The ground-state spin of Mn₈ as an elongated triangular bipyramid

All 8 sites are Mn³⁺ (s = 2). H = Σ J Sᵢ·Sⱼ over 15 bonds (model values, cm⁻¹):
J = 4 on 1–2, 1–3, 1–4, 2–3, 2–5, 3–6, 4–5, 4–6, 5–6
J = −4 on 1–7, 2–7, 3–7, 4–8, 5–8, 6–8
Without diagonalizing, which total spin from 0 to 16 has the least energy E(S)? M is the total Sᶻ.

Bounds are rounded outwards (lower ones down, upper ones up). Differences and the percentage come from the printed bounds.

Lieb–Mattis fails on the loop 1–2–3–1, with its 3 antiferromagnetic bonds. A best collinear state turns 2, 3, 4, 7 down and frustrates 1–7, 2–3, 4–8, 5–6, for an energy −240 + 2×64 = −112 and |M| = 0.

S(A) sums the spins on the sites A, and a ⊗ b → c gives the sizes of two spins and of their sum. In a coupled state Sᵢ acts as gᵢS(A) (projection theorem), with g = 1 at first. Joining A to B adds the energy K times the product S(A)·S(B), where K = Σ J gᵢgⱼ over the bonds between them:
  Align S(1,7) to 4: g = 1/2, inner bonds −4×4 = −16.
  Align S(2,6) to 4: g = 1/2.
  Align S(3,5) to 4: g = 1/2.
  Align S(4,8) to 4: g = 1/2, inner bonds −4×4 = −16.
  S(1,7) with S(4,8), 4 ⊗ 4 → 0: product (0 − 20 − 20)/2 = −20, K = 4×(1/2)×(1/2) = 1, energy −20.
  S(2,6) with S(3,5), 4 ⊗ 4 → 0: product (0 − 20 − 20)/2 = −20, K = 4×4×(1/2)×(1/2) = 4, energy −80.
So min E ≤ −2×16 − 20 − 80 = −132, with S = 0. A matrix-product state certifies E(0) ≤ −138.42. Any sector with a lower bound above that is out.

Split H − 28M into solvable pieces, whose minima add up to a lower bound. M′ is a piece's own M:
  4 S₁·S₄ − 12M′ is least at 2 ⊗ 2 → 2: 4×(−3) − 12×2 = −36; likewise S₂·S₅ and S₃·S₆
  −4 S₁·S₇ is least at 2 ⊗ 2 → 4: 4×(−4) = −16; likewise S₂·S₇, S₃·S₇, S₄·S₈, S₅·S₈ and S₆·S₈
  2 S(1,2,3)² − 16M′ is least at spin 3: 2×12 − 16×3 = −24; likewise S(4,5,6)²
The pieces' fields total 16 + 12 = 28 on 1…6; 0 on 7, 8. The field missing on single spins costs at most 2×28×2 = 112. Subtract the squares' s(s+1) terms, 72. The sum is −3×36 − 6×16 − 2×24 − 112 − 72 = −436, so at M = S, E(S) ≥ −436 + 28S. That reaches −138.42 at S ≈ 10.63, and excludes S ≥ 11.

A moment bound minimizes ⟨H⟩ requiring only ⟨O†O⟩ ≥ 0 for spin polynomials O of a given degree (at degree 3, scalars and vectors on connected sites), and that S² acts as S(S+1) in the moments used. Optimality adds two facts about a sector's lowest state: ⟨[H, Sᵢ·Sⱼ×Sₖ]⟩ = 0, and ⟨[O, [H, O]]⟩ ≥ 0 for O = Σ c Sᵢ·Sⱼ. Certified bounds on E(S) (costs are for S = 0), with a dash where one wasn't run:
S | multiplets | degree 1 (6 moments, <0.1 s) ≥ | degree 2 (59, <0.1 s) ≥ | + optimality (59, <0.1 s) ≥ | + degree 3 (305, 0.6 s) ≥ | trial ≤
0 | 1085 | −168.01 | −141.23 | −140.92 | −138.83 | −138.42
1 | 3080 | −167.72 | −140.91 | −140.58 | −138.58 | −137.58
2 | 4600 | −167.15 | −140.25 | −139.88 | −137.89 | –
3 | 5460 | −166.29 | −139.24 | −138.77 | −136.73 | –
4 | 5620 | −165.15 | −137.81 | – | – | –
5 | 5180 | −163.72 | −135.88 | – | – | –
6 | 4340 | −162.01 | −133.23 | – | – | –
7 | 3325 | −160.01 | −129.26 | – | – | –
8 | 2331 | −157.72 | −122.73 | – | – | –
9 | 1492 | −153.88 | −113.06 | – | – | –
10 | 868 | −146.70 | −100.13 | – | – | –
The spins not listed are already excluded.

Degree 1 removes none; degree 2 removes S = 4 to 10; optimality removes none; degree 3 removes S = 2 and 3. E(0) is enclosed to 0.41 cm⁻¹ (0.30% of 138.42). The bounds don't decide between S = 0 and 1. The trial energy for S = 1 is 0.84 cm⁻¹ above that for 0, and E(1) is enclosed to 1.

Uncertified, symmetrized ⟨Sᵢ·Sⱼ⟩ at S = 0 in the last relaxation (trial state in brackets), for one bond of each symmetry class: −1.83 (−1.80) on 1–2, −5.27 (−5.28) on 1–4, 1.32 (1.33) on 1–7.